Classical Heisenberg spins on the lattice of corner-sharing octahedra, with J₁ and J₃

The infinite lattice of corner-sharing octahedra consists of the integer points (x, y, z) with exactly one odd coordinate, with metric R² = x² + y² + z². Each site has a classical unit vector S in three dimensions, and H = Σ J Sᵢ·Sⱼ, counting each pair once, with couplings labelled by symmetry class.

class | R² | example | pairs per site
1 | 2 | (1,0,0) to (0,1,0) | 4
3 | 6 | (2,1,0) to (0,0,1) | 8

Bound the ground-state energy per site, E₀, for (J₁, J₃) = (2, 1), (8, −1), (−4, 1) and (10, 1).

Upper bounds given as decimals are rounded up. Gaps come from the printed bounds.

The Luttinger–Tisza method relaxes |S| = 1 on every site to ⟨|S|²⟩ = 1 on average. The energy is then a quadratic form in Fourier modes, so E₀ ≥ min λ(k), where λ is the lowest eigenvalue of Λ = ½ Σ J e^(ik·r), summed over the separations r from one sublattice to another. Here k·r = ux + vy + wz, and the sublattices are those of (0,0,1), (0,1,0) and (1,0,0). The nonzero upper entries are
Λ₁₂ = 2J₁ cos v cos w + 4J₃ cos 2u cos v cos w
Λ₁₃ = 2J₁ cos u cos w + 4J₃ cos u cos 2v cos w
Λ₂₃ = 2J₁ cos u cos v + 4J₃ cos u cos v cos 2w

Symmetric points of the zone, with some exact eigenvalues, are:
k₁ = (0°, 0°, 0°): −2J₁ − 4J₃ (×2), 4J₁ + 8J₃
k₂ = (90°, 0°, 0°): 2J₁ − 4J₃, 0, 4J₃ − 2J₁
k₃ = (90°, 90°, 0°): 0 (×3)
k₄ = (90°, 90°, 90°): 0 (×3)

For (2, 1), in terms of each class's mean C = ⟨Sᵢ·Sⱼ⟩, the energy per site is E = 8C₁ + 8C₃ ≥ −16. A squared sum of the spins a, b, c, … of a cluster is never negative, and averaging it over the cluster's symmetry images constrains these means. Brackets give the classes of its pairs.
On the equilateral triangle a (1,2,0), b (0,0,1), c (2,1,2) [all pairs in class 3], ⟨|a + b + c|²⟩ = 3 + 6C₃, so L₁ = 1 + 2C₃ ≥ 0.
On the equilateral triangle a (1,0,0), b (0,1,0), c (0,0,1) [all pairs in class 1], ⟨|a + b + c|²⟩ = 3 + 6C₁, so L₂ = 1 + 2C₁ ≥ 0. So E + 8 = 4L₁ + 4L₂ ≥ 0.
In floating point, λ = −8, 0, 0, 0 at the symmetric points. The least found is −8, at k₁.
Coplanar spins at azimuth k·r + φ on the site at r (one φ for each sublattice), with k = (0°, 0°, 0°), φ = (0°, −120°, 120°), all at polar angle 90° (as whenever none is given), have C = (−1/2, −1/2) and E = −8. So E₀ = −8. Relative to the size of the upper bound, the gaps were 100% (bonds) and 0 (squares). The lower bound used only ⟨|S|²⟩ = 1, so it holds for every mode. The uniform mode has eigenvalue 16, so at magnetization M, E ≥ −8 + 24M², and a field h ≥ 48, which adds −hM, saturates the spins.

For (8, −1), E = 32C₁ − 8C₃ ≥ −40.
On (2,1,0), (1,2,0), (0,0,1) [ab in class 1; ac, bc in 3], L₃ = ⟨|a + b − c|²⟩ = 3 + 2C₁ − 4C₃ ≥ 0. So E + 20 = 14L₂ + 2L₃ ≥ 0.
Here λ = −12, −20, 0, 0 at the symmetric points. The least found is −20, at k₂.
Coplanar spins with k = (90°, 0°, 0°), φ = (0°, 180°, 180°) have C = (−1/3, 1/3) and E = −40/3. Coplanar spins with k = (90°, 0°, 0°), φ = (180°, 0°, 0°) and polar angles (112°, 112°, 0°) have C = (−0.489518, 0.083596) and E ≤ −16.3333. Noncoplanar spins, optimized in the 24-site cell with periods (4,0,0), (0,4,0), (0,0,4) (directions not listed), have C = (−1/2, 1/2) and E = −20. So E₀ = −20. The gaps were 100% (bonds) and 0 (squares).

For (−4, 1), E = −16C₁ + 8C₃ ≥ −24.
On (1,0,0), (2,1,0), (0,0,1) [ab, ac in 1; bc in 3], L₄ = ⟨|b + c − a|²⟩ = 3 − 4C₁ + 2C₃ ≥ 0. So E + 12 = 4L₄ ≥ 0.
Here λ = −8, −12, 0, 0 at the symmetric points. The least found is −12, at k₂.
Coplanar spins with k = (60°, 0°, 0°), φ = (0°, 0°, 0°) have C = (2/3, 1/6) and E = −28/3. Noncoplanar spins, optimized in the 24-site cell with periods (4,0,0), (0,4,0), (0,0,4) (directions not listed), have C = (1/2, −1/2) and E = −12. So E₀ = −12. The gaps were 100% (bonds) and 0 (squares).

For (10, 1), E = 40C₁ + 8C₃ ≥ −48. Better, E + 24 = 4L₁ + 20L₂ ≥ 0.
Here λ = −24, −16, 0, 0 at the symmetric points. The least found is −24, at k₁.
Coplanar spins with k = (0°, 0°, 0°), φ = (0°, −120°, 120°) have C = (−1/2, −1/2) and E = −24. So E₀ = −24. The gaps were 100% (bonds) and 0 (squares).